Two qubits with XX coupling, and two modes with bond and transverse coupling

With Pauli matrices X, Y, Z and untruncated oscillators a and b, in units of a's quantum,
H = Z₁ + Z₂ − 0.25X₁X₂ + a†a + 1.5b†b + 0.4X₁X₂(a + a†) + 0.3X₁(b + b†).
Bound the ground energy E from below, by sums of squares and by constraints on the ground state's moments.

Bounds are rounded outwards (lower ones down, upper ones up). Gaps and percentages come from the printed numbers, unless stated otherwise.

H is real and commutes with Z₁Z₂(−1)^(b†b). A Ritz state with up to 6 quanta gives E ≤ −2.07703592, which is S ≈ 0.0615 below the uncoupled level at −2.01556. Dropping the squares A†A with A = 0.4X₁X₂ + a and 1.5A†A with A = 0.2X₁ + b leaves −0.22 + Z₁ + Z₂ − 0.25X₁X₂, so E ≥ −2.2356, a gap of 2.6 S.

Any other squares A†A may be dropped too, if what remains acts on the qubits alone. Letting A combine a, a†, b, b† and qubit operators of the same symmetry gives −2.07773, closing 99.6% of that gap. No single further pair of terms, a Pauli operator times a lowering and a raising operator, gains much.

Pruned and rounded, such a certificate is H = R + Σ Qᵢⱼvᵢ†vⱼ, with Q positive semidefinite and given by its lower triangle:
v = (Z₂, X₁X₂, iX₁Y₂, Y₁Y₂, a, a†),
Q = [0.019; 0.079, 0.515; −0.125, −0.683, 0.978; −0.044, −0.194, 0.306, 0.108; −0.021, 0.295, −0.157, 0.052, 0.973; 0.021, 0.105, −0.157, −0.052, 0, 0.027].
v = (X₁, iY₁, X₁Z₂, iY₁Z₂, b, b†),
Q = [0.15; −0.103, 0.093; −0.088, 0.088, 0.088; 0.107, −0.095, −0.091, 0.099; 0.261, −0.037, 0.036, 0.038, 1.484; 0.039, −0.037, −0.036, 0.038, 0, 0.016].
Expanding reproduces H's terms with oscillators, here up to adjoints:
X₁b: 0.261 + 0.039 = 0.3
X₁X₂a: 0.295 + 0.105 = 0.4
a†a: 0.973 + 0.027 = 1
b†b: 1.484 + 0.016 = 1.5
Z₂a: −0.021 + 0.021 = 0
iY₁b: 0.037 − 0.037 = 0
iX₁Y₂a: 0.157 − 0.157 = 0
Y₁Y₂a: 0.052 − 0.052 = 0
X₁Z₂b: 0.036 − 0.036 = 0
iY₁Z₂b: −0.038 + 0.038 = 0
What remains is R = −2.093 + 0.002Z₁Z₂, whose lowest eigenvalue gives E ≥ −2.095. This short version closes 89% of the first gap.

Allowing every A that is linear in the oscillators is the same as minimizing ⟨H⟩ over moments of degree 2 with all ⟨A†A⟩ ≥ 0, and gives −2.077047. An eigenstate also has ⟨[H, O]⟩ = 0, which that optimum violates. For example, with shares from unrounded bounds:
[H, X₁X₂b²] = −0.6X₂b − 3X₁X₂b² + 2i(X₁Y₂b² + Y₁X₂b²) has the mean 4.9e-4. Imposed alone, it closes under 1% of what is left.
[H, X₁X₂a²] = −0.8a − 2X₁X₂a² + 2i(X₁Y₂a² + Y₁X₂a²) has the mean 3.3e-4. Imposed alone, it closes under 1% of what is left.
A ground state has ⟨O†[H, O]⟩ ≥ 0 as well, since O cannot lower its energy. The cases that limit the fourth moments are
O = a²: ⟨0.8X₁X₂a†²a + 2a†²a²⟩ ≤ 0.
O = ab: ⟨0.3X₁a†b†a + 0.4X₁X₂a†b†b + 2.5a†b†ab⟩ ≤ 0.
O = b²: ⟨0.6X₁b†²b + 3b†²b²⟩ ≤ 0.

In the table O runs over the products whose commutator fits the degree, and ⟨Oᵢ†[H, Oⱼ]⟩ is a positive matrix.
constraints | moments | lower bound | gap/S | time
degree 2: squares | 65 | −2.077047 | 1.8e-4 | 20 ms
and [H, O] | 65 | −2.0770407 | 7.8e-5 | 20 ms
and O†[H, O] | 65 | −2.0770403 | 7.1e-5 | 40 ms
degree 4: squares alone | 291 | −2.077047 | 1.8e-4 | 0.1 s
and O†[H, O] for O = a², ab, b² | 291 | −2.07703594 | 3.3e-7 | 0.2 s
and [H, O] | 291 | −2.07703594* | 3.3e-7 | 0.2 s
and O†[H, O] | 291 | −2.07703593* | 1.6e-7 | 0.5 s
*Proved, but the solver was too inaccurate to tell whether these constraints give more.
Squares of degree 4 alone gain nothing, as their quartic terms cannot cancel. The solver's residuals are bounded with the ground state's ‖aᵏψ‖ ≤ 0.4ᵏ and ‖bᵏψ‖ ≤ 0.2ᵏ, which follow from taking those powers for O. Maximizing ⟨H⟩ under the last row's constraints gives E ≤ −2.0770359 with no trial state.

With ⟨H⟩ held below the Ritz bound, the sixth row encloses these moments of the equal mixture of ground states:
moment | first row's optimum (uncertified) | proved
⟨Z₁⟩ | −0.962 | [−0.9620, −0.9619]
⟨Z₂⟩ | −0.976 | [−0.9764, −0.9763]
⟨X₁X₂⟩ | 0.142 | [0.1418, 0.1419]
⟨X₁b⟩ | −0.090 | [−0.0898, −0.0897]
⟨X₁X₂a⟩ | −0.091 | [−0.0910, −0.0909]
⟨a²⟩ | 0.036 | [0.0363, 0.0364]
⟨a†a⟩ | 0.011 | [0.0109, 0.0110]
⟨b†b⟩ | 0.008 | [0.0082, 0.0083]